Ising diamond chain, with J₁, J₂, J₃, J₄ and h

Each cell of an infinite diamond chain has spins a, b and c, each ±1. A prime marks a spin of the previous cell. The energy is the sum over cells of w = J₁bc + J₂(ab + ac′) + J₃(ac + ab′) + J₄aa′ − h(a + b + c). Bound the least energy per cell, E₀, over all sequences, for (J₁, J₂, J₃, J₄, h) = (2, 1, 1, 2, 1), (4, −4, 1, 4, 1) and (5, 3, 4, 3, 7).

A sequence is a walk v → v′ on 8 states, the last cell, and w(x) is the cost of appending x. For any function u, u(v′) − u(v) telescopes, so E₀ ≥ min [w + u(v′) − u(v)] over all steps. Any cycle's mean cost is an upper bound, and the best u reaches the minimum mean cycle.

For (2, 1, 1, 2, 1), no step is cheaper than appending ++− to −−−, so E₀ ≥ −2 − 2 − 2 − 1 = −7. Howard's policy iteration chooses one step p from each state, at first the cheapest. It keeps the best cycle, reroutes the states that miss it, and solves u(v) = w − (cycle mean) + u(v′) along p. The next round takes the steps of least w + u(v′). The table gives each round's p, after rerouting, and its u.

v | w(+++) | w(++−) | w(+−+) | w(+−−) | w(−++) | w(−+−) | w(−−+) | w(−−−) | p₁ | u₁ | p₂ | u₂
+++ | 5 | 1 | 1 | 5 | −5 | −5 | −5 | 3 | −++ | −2 | −+− | −2
++− | 3 | −1 | −1 | 3 | −3 | −3 | −3 | 5 | −++ | 0 | −+− | 0
+−+ | 3 | −1 | −1 | 3 | −3 | −3 | −3 | 5 | −++ | 0 | −+− | 0
+−− | 1 | −3 | −3 | 1 | −1 | −1 | −1 | 7 | ++− | 0 | ++− | 1
−++ | 1 | −3 | −3 | 1 | −1 | −1 | −1 | 7 | ++− | 0 | ++− | 1
−+− | −1 | −5 | −5 | −1 | 1 | 1 | 1 | 9 | ++− | −2 | ++− | −1
−−+ | −1 | −5 | −5 | −1 | 1 | 1 | 1 | 9 | ++− | −2 | ++− | −1
−−− | −3 | −7 | −7 | −3 | 3 | 3 | 3 | 11 | ++− | −4 | ++− | −3

Gaps are relative to the full range of the energy per cell, from the minimum to the maximum mean cycle, 15.
Round 1: repeating (−++ ++−) gives E₀ ≤ −3. A worst step, +++ → −+−, gives E₀ ≥ −5 − 2 + 2 = −5, a gap of 13%.
Round 2: repeating (−+− ++−) gives E₀ ≤ −4. Take u = u₂. Then no excess Δ = w + u(v′) − u(v) + 4 is negative:

v | u | Δ(+++) | Δ(++−) | Δ(+−+) | Δ(+−−) | Δ(−++) | Δ(−+−) | Δ(−−+) | Δ(−−−)
+++ | −2 | 9 | 7 | 7 | 12 | 2 | 0 | 0 | 6
++− | 0 | 5 | 3 | 3 | 8 | 2 | 0 | 0 | 6
+−+ | 0 | 5 | 3 | 3 | 8 | 2 | 0 | 0 | 6
+−− | 1 | 2 | 0 | 0 | 5 | 3 | 1 | 1 | 7
−++ | 1 | 2 | 0 | 0 | 5 | 3 | 1 | 1 | 7
−+− | −1 | 2 | 0 | 0 | 5 | 7 | 5 | 5 | 11
−−+ | −1 | 2 | 0 | 0 | 5 | 7 | 5 | 5 | 11
−−− | −3 | 2 | 0 | 0 | 5 | 11 | 9 | 9 | 15

Δ vanishes along −+− → ++− → −+−, which repeats (++− −+−), so E₀ = −J₁ − J₄ = −4. Other cycles, such as (++− −−+), (+−+ −+−) and (+−+ −−+), have no excess either. In all, 8 steps on 4 states lie on such cycles. The largest eigenvalue of their adjacency matrix is 2, whose logarithm, 0.693, is the residual entropy per cell. Now vary h ≥ 0 alone. As E₀ is concave, certificates at the crossings and limits (not shown) prove the whole table.

a ground state | E₀ | range
(++− −+−) | −4 | 0 ≤ h ≤ 2
(+++ −++) | −2h | 2 ≤ h ≤ 8
(+++) | 8 − 3h | h ≥ 8

For (4, −4, 1, 4, 1), no step is cheaper than appending ++− to −−+, so E₀ ≥ −4 − 8 − 2 − 4 − 1 = −19.

v | w(+++) | w(++−) | w(+−+) | w(+−−) | w(−++) | w(−+−) | w(−−+) | w(−−−) | p₁ | u₁ | p₂ | u₂
+++ | −1 | −9 | 1 | 9 | 5 | 1 | −9 | 3 | ++− | 9 | −−+ | 8
++− | 7 | −1 | 9 | 17 | −3 | −7 | −17 | −5 | −−+ | 0 | −−+ | 0
+−+ | −3 | −11 | −1 | 7 | 7 | 3 | −7 | 5 | ++− | 7 | ++− | 7
+−− | 5 | −3 | 7 | 15 | −1 | −5 | −15 | −3 | −−+ | 2 | −−+ | 2
−++ | −9 | −17 | −7 | 1 | 13 | 9 | −1 | 11 | ++− | 1 | ++− | 1
−+− | −1 | −9 | 1 | 9 | 5 | 1 | −9 | 3 | ++− | 9 | −−+ | 8
−−+ | −11 | −19 | −9 | −1 | 15 | 11 | 1 | 13 | ++− | −1 | ++− | −1
−−− | −3 | −11 | −1 | 7 | 7 | 3 | −7 | 5 | ++− | 7 | ++− | 7

Gaps are relative to the full range, 33.
Round 1: repeating (−−+ ++−) gives E₀ ≤ −18. A worst step, +++ → −−+, gives E₀ ≥ −9 − 1 − 9 = −19, a gap of 3.0%.
Round 2: repeating (−−+ ++−) gives E₀ ≤ −18. Take u = u₂. Then no excess Δ = w + u(v′) − u(v) + 18 is negative:

v | u | Δ(+++) | Δ(++−) | Δ(+−+) | Δ(+−−) | Δ(−++) | Δ(−+−) | Δ(−−+) | Δ(−−−)
+++ | 8 | 17 | 1 | 18 | 21 | 16 | 19 | 0 | 20
++− | 0 | 33 | 17 | 34 | 37 | 16 | 19 | 0 | 20
+−+ | 7 | 16 | 0 | 17 | 20 | 19 | 22 | 3 | 23
+−− | 2 | 29 | 13 | 30 | 33 | 16 | 19 | 0 | 20
−++ | 1 | 16 | 0 | 17 | 20 | 31 | 34 | 15 | 35
−+− | 8 | 17 | 1 | 18 | 21 | 16 | 19 | 0 | 20
−−+ | −1 | 16 | 0 | 17 | 20 | 35 | 38 | 19 | 39
−−− | 7 | 16 | 0 | 17 | 20 | 19 | 22 | 3 | 23

Δ vanishes along −−+ → ++− → −−+, which repeats (++− −−+), so E₀ = 2J₂ − J₁ − 2J₃ − J₄ = −18. No other cycle ties. A cheapest fault, …(++− −−+) +++ −−+ (++− −−+)…, pays 16 on −−+ → +++. Now vary h ≥ 0 alone.

a ground state | E₀ | range
(++− −−+) | −18 | 0 ≤ h ≤ 20/3
(+++) | 2 − 3h | h ≥ 20/3

For (5, 3, 4, 3, 7), no step is cheaper than appending ++− to −−−, so E₀ ≥ −5 − 8 − 3 − 7 = −23.

v | w(+++) | w(++−) | w(+−+) | w(+−−) | w(−++) | w(−+−) | w(−−+) | w(−−−) | p₁ | u₁ | p₂ | u₂
+++ | 1 | −3 | −1 | 15 | −19 | −7 | −9 | 23 | −++ | −6 | −++ | −6
++− | −5 | −9 | −7 | 9 | −13 | −1 | −3 | 29 | −++ | 0 | −++ | 0
+−+ | −7 | −11 | −9 | 7 | −11 | 1 | −1 | 31 | ++− | 2 | +++ | 0
+−− | −13 | −17 | −15 | 1 | −5 | 7 | 5 | 37 | ++− | −4 | +++ | −6
−++ | −5 | −9 | −7 | 9 | −13 | −1 | −3 | 29 | −++ | 0 | −++ | 0
−+− | −11 | −15 | −13 | 3 | −7 | 5 | 3 | 35 | ++− | −2 | +++ | −4
−−+ | −13 | −17 | −15 | 1 | −5 | 7 | 5 | 37 | ++− | −4 | +++ | −6
−−− | −19 | −23 | −21 | −5 | 1 | 13 | 11 | 43 | ++− | −10 | +++ | −12

Gaps are relative to the full range, 56.
Round 1: repeating (−++) gives E₀ ≤ −13. A worst step, +−+ → +++, gives E₀ ≥ −7 − 6 − 2 = −15, a gap of 3.6%.
Round 2: repeating (−++) gives E₀ ≤ −13. Take u = u₂. Then no excess Δ = w + u(v′) − u(v) + 13 is negative:

v | u | Δ(+++) | Δ(++−) | Δ(+−+) | Δ(+−−) | Δ(−++) | Δ(−+−) | Δ(−−+) | Δ(−−−)
+++ | −6 | 14 | 16 | 18 | 28 | 0 | 8 | 4 | 30
++− | 0 | 2 | 4 | 6 | 16 | 0 | 8 | 4 | 30
+−+ | 0 | 0 | 2 | 4 | 14 | 2 | 10 | 6 | 32
+−− | −6 | 0 | 2 | 4 | 14 | 14 | 22 | 18 | 44
−++ | 0 | 2 | 4 | 6 | 16 | 0 | 8 | 4 | 30
−+− | −4 | 0 | 2 | 4 | 14 | 10 | 18 | 14 | 40
−−+ | −6 | 0 | 2 | 4 | 14 | 14 | 22 | 18 | 44
−−− | −12 | 0 | 2 | 4 | 14 | 26 | 34 | 30 | 56

Δ vanishes along −++ → −++, which repeats (−++), so E₀ = J₁ − 2J₂ − 2J₃ + J₄ − h = −13. No other cycle ties. A cheapest fault, …(−++) +++ −++ (−++)…, pays 2 on −++ → +++. Now vary h ≥ 0 alone.

a ground state | E₀ | range
(++− −−+) | −10 | 0 ≤ h ≤ 4
(−++) | −6 − h | 4 ≤ h ≤ 8
(+++ −++) | 2 − 2h | 8 ≤ h ≤ 20
(+++) | 22 − 3h | h ≥ 20